6 particles with the Coulomb repulsion 1/r in a periodic 3D cell

6 identical classical particles lie in a periodic cell of volume 6, which is a 1 : 1 : √2 box. They and their images interact by v(r) = 1/r, in a uniform neutralizing background. Enclose e₀, the least value of the energy per particle e.

Bounds, including those on the frustration, are rounded outwards (lower ones down, upper ones up). Gaps come from the printed bounds.

The edges are 1.619, 1.619, 2.289, and the wave exp(2πik·x) with indices (n₁ n₂ n₃) has k² = q/5.241, where q = 2n₁² + 2n₂² + n₃². Take Ewald's split v = s + w with s = erfc(√π r)/r, and let a hat denote the Fourier transform. Then e = b + ½ Σ s(r) + ½ Σ m ŵ(k). The first sum is over a particle's partners and images, averaged over particles, and the second over k ≠ 0, with m = |Σ exp(2πik·x)|²/36. The constant is b = [−ŝ(0) − w(0)]/2 = −1.5. Both sums are nonnegative, and a particle's own images give 6.12×10⁻⁵, so e₀ ≥ −1.5000.

A Bravais lattice fits if its reciprocal basis has integer indices with determinant ±6. The best found are:
basis | q | first three r (partners) | ½ Σ s | ½ Σ m ŵ | e, at most
(1 1 1) (1 −1 1) (1 1 −2) | 5, 5, 8 | 0.935 (2), 1.145 (8), 1.322 (2) | 0.0357 | 0.0403 | −1.4240
(1 −1 −1) (1 1 −1) (1 0 2) | 5, 5, 6 | 0.935 (2), 1.045 (4), 1.322 (2) | 0.0394 | 0.0437 | −1.4169
(1 −1 0) (1 0 2) (1 1 −2) | 4, 6, 8 | 0.853 (2), 1.079 (2), 1.145 (2) | 0.0510 | 0.0560 | −1.3930
(1 1 0) (1 −1 −1) (1 −1 2) | 4, 5, 8 | 0.853 (2), 1.079 (2), 1.145 (4) | 0.0523 | 0.0592 | −1.3885
None of 304 numerical descents beats the first.

Following Delsarte and Yudin, move a function g(x) = Σ g_k cos(2πk·x)/6 from the first sum to the second. Both stay nonnegative if g lies below s summed over images and g_k ≥ −ŵ(k), and the bound rises by [g₀ − g(0)]/2. Linear programs find g, and Taylor bounds on boxes prove the inequality. Gaps are relative to the 0.0760 between b and the upper bound. Unused waves have g_k = 0, so their ½ Σ m ŵ is dropped, which is listed for the best trial on the same scale. The relaxed (dual) optimum can give an unused wave an impossible m ≤ −0.002, and the first with k² < 5.5 is named.
q up to | waves | lower bound | gap | dropped | violated | seconds
1 | 2 | −1.4925 | 90% | 53% | m(1 0 0) = −0.64 | 0.2
3 | 14 | −1.4738 | 66% | 53% | m(0 0 2) = −0.055 | 0.3
6 | 36 | −1.4454 | 28% | 9.2% | m(1 0 3) = −0.073 | 0.3
12 | 98 | −1.4358 | 16% | under 0.1% | m(1 1 3) = −0.23 | 0.2
19 | 180 | −1.4338 | 13% | under 0.1% | m(3 1 0) = −0.039 | 0.7
25 | 262 | −1.4336 | 13% | under 0.1% | – | 0.7
So −1.4336 ≤ e₀ ≤ −1.4240.

Some waves of the best certificate, with m averaged over those related by symmetry (uncertified; 0 means zero within the solvers' tolerance):
indices | number | q | k | ŵ | ŵ + g_k | m, relaxed | m, trial
(0 0 1) | 2 | 1 | 0.437 | 0.916 | 0.920 | 0 | 0
(1 0 0) | 4 | 2 | 0.618 | 0.252 | 0.232 | 0 | 0
(1 0 1) | 8 | 3 | 0.757 | 0.0921 | 0.0701 | 0 | 0
(0 0 2) | 2 | 4 | 0.874 | 0.0379 | 0.0234 | 0 | 0
(1 1 0) | 4 | 4 | 0.874 | 0.0379 | 0.0142 | 0 | 0
(1 1 1) | 8 | 5 | 0.977 | 0.0167 | 0 | 0.35 | 0.50
(1 0 2) | 8 | 6 | 1.070 | 0.00763 | 0 | 0.17 | 0
(1 1 2) | 8 | 8 | 1.235 | 0.00172 | 0 | 0.60 | 0.50
(2 0 0) | 4 | 8 | 1.235 | 0.00172 | 0 | 0.55 | 0.50
(0 0 3) | 2 | 9 | 1.310 | 0.000842 | 0 | 0.45 | 1
(2 0 1) | 8 | 9 | 1.310 | 0.000842 | 0 | 0.25 | 0.25
(2 0 2) | 8 | 12 | 1.513 | 0.000105 | 0.00046 | 0 | 0.25
Over all waves, and from unrounded values, the trial's ½ Σ (ŵ + g_k) m is 5% of the gap, with 5% from (2 0 2), and its pairs' s − g is the rest.

The infinite bcc crystal has e = −1.4442. This cell provably frustrates it, by between 0.010 and 0.021 per particle.